Rabi model with a Kerr term: lowest level of a sector

A doublet (σz = ±1, σ₊ = σ₋† = |↑⟩⟨↓|) couples to an untruncated oscillator a. In units of a's quantum,
H = a†a + 0.25σz + 0.05a†²a² + 0.4(a + a†)(σ₊ + σ₋).
Enclose the lowest energy E among the states that H connects to |0,↓⟩ (no quanta).

Bounds, which may include a small safety margin, are rounded outwards (lower ones down, upper ones up). Gaps, misses and percentage errors come from the printed numbers.

aσ₊ annihilates |0,↓⟩, and a†σ₊ and a†σ₋ alternately generate |0,↓⟩, |1,↑⟩, |2,↓⟩, |3,↑⟩, |4,↓⟩, …. In this chain d(n) = ⟨n|H|n⟩ and β(n) = ⟨n−1|H|n⟩², counting sites from 0.
|2j,↓⟩: d(2j) = 2j − 0.25 + 0.05(2j)(2j−1) = 0.2j² + 1.9j − 0.25, β(2j) = 0.16(2j).
|2j+1,↑⟩: d(2j+1) = (2j+1) + 0.25 + 0.05(2j+1)(2j) = 0.2j² + 2.1j + 1.25, β(2j+1) = 0.16(2j+1).
Thus d = −0.25, 1.25, 1.85, 3.55, 4.35, 6.25, 7.25, 9.35, … and β = 0, 0.16, 0.32, 0.48, 0.64, 0.8, 0.96, 1.12, ….

For any weight q > 0, a link can lower the energy by at most qψ(n)² + (β/q)ψ(n−1)², by a completed square. So H ≥ diag R, with R(n) = d(n) − q(n) − β(n+1)/q(n+1) and q(0) = 0. The weights q(2j) = 2j and q(2j+1) = 1.25(2j+1) give
R(2j) = 0.2j² + 1.9j − 0.25 − 2j − 0.128 = 0.2j² − 0.1j − 0.378,
R(2j+1) = 0.2j² + 2.1j + 1.25 − 1.25(2j+1) − 0.16 = 0.2j² − 0.4j − 0.16.
So R = −0.378, −0.16, −0.278, −0.36, 0.222, … and E ≥ R(0) = −0.378.

Now keep sites 0 to 3 exact. For the tail, q(2j) = 2j and q(2j+1) = 2j+1 give
R(2j) = 0.2j² + 1.9j − 0.25 − 2j − 0.16 = 0.2j² − 0.1j − 0.41,
R(2j+1) = 0.2j² + 2.1j + 1.25 − (2j+1) − 0.16 = 0.2j² + 0.1j + 0.09.
Beyond site 3, R(n) ≥ R(4) = 0.19 ≥ x = −0.36, so there the pivots of H − x, eliminated inwards by p(n) = d(n) − x − β(n+1)/p(n+1), are at least q(n). From q(4) = 4, rounding down:
p(3): 3.91 − 0.64/4 → 3.75
p(2): 2.21 − 0.48/3.75 → 2.082
p(1): 1.61 − 0.32/2.082 → 1.4563
p(0): 0.11 − 0.16/1.4563 → 0.0001
All are positive, so E ≥ −0.36. The state ψ = (100, −27, 7, −1) has Σψ² = 10779 and Σdψ² = −2500 + 911.25 + 90.65 + 3.55 = −1494.55, and the links subtract 2(2700√0.16 + 189√0.32 + 7√0.48) ≥ 2383.5, so ⟨H⟩ ≤ (−1494.55 − 2383.5)/10779 ≤ −0.3597.

The coupling lowers the level by S = d(0) − E ≈ 0.110. Each row is a separate certificate, whose pivots keep more digits than the worked ones.
last site kept | lower (pivots) | upper (chain cut there) | gap/S | time
1 | −0.361 | −0.349 | 0.11 | 3 ms
2 | −0.36005 | −0.35925 | 0.0073 | 3 ms
3 | −0.359878 | −0.359850 | 2.5e-4 | 4 ms
4 | −0.35987394 | −0.35987309 | 7.7e-6 | 3 ms
5 | −0.359873739 | −0.359873722 | 1.5e-7 | 4 ms

The bound −0.378 misses by 16% of S, of which 87% is ⟨R⟩ − R(0) and 13% the dropped squares. Uncertified, ⟨a†a⟩ ≈ 0.0806 and ⟨σz⟩ ≈ −0.860.

Second-order perturbation theory about site 0 gives −0.25 − 0.16/1.5 ≈ −0.356667, which is too high by 2.9% of S. Fourth order adds (0.16/1.5²)(0.16/1.5 − 0.32/2.1) ≈ −0.003251, and the sum, −0.359918, is too low by 0.040% of S. Without the odd links (rotating-wave approximation) the lowest level is the unpaired |0,↓⟩, at −0.25, which is too high by 100% of S.

With the couplings scaled by λ, new round weights, and the miss and S taken from each row's upper bound:
λ | bound from the least R | E | its miss/S
0.25 | −0.25800 | [−0.25668, −0.25667] | 20%
0.5 | −0.28200 | [−0.27687, −0.27686] | 19%
1.5 | −0.5500 | [−0.5058, −0.5057] | 17%
2 | −0.840 | [−0.724, −0.723] | 25%
3 | −1.4900 | [−1.3945, −1.3944] | 8.4%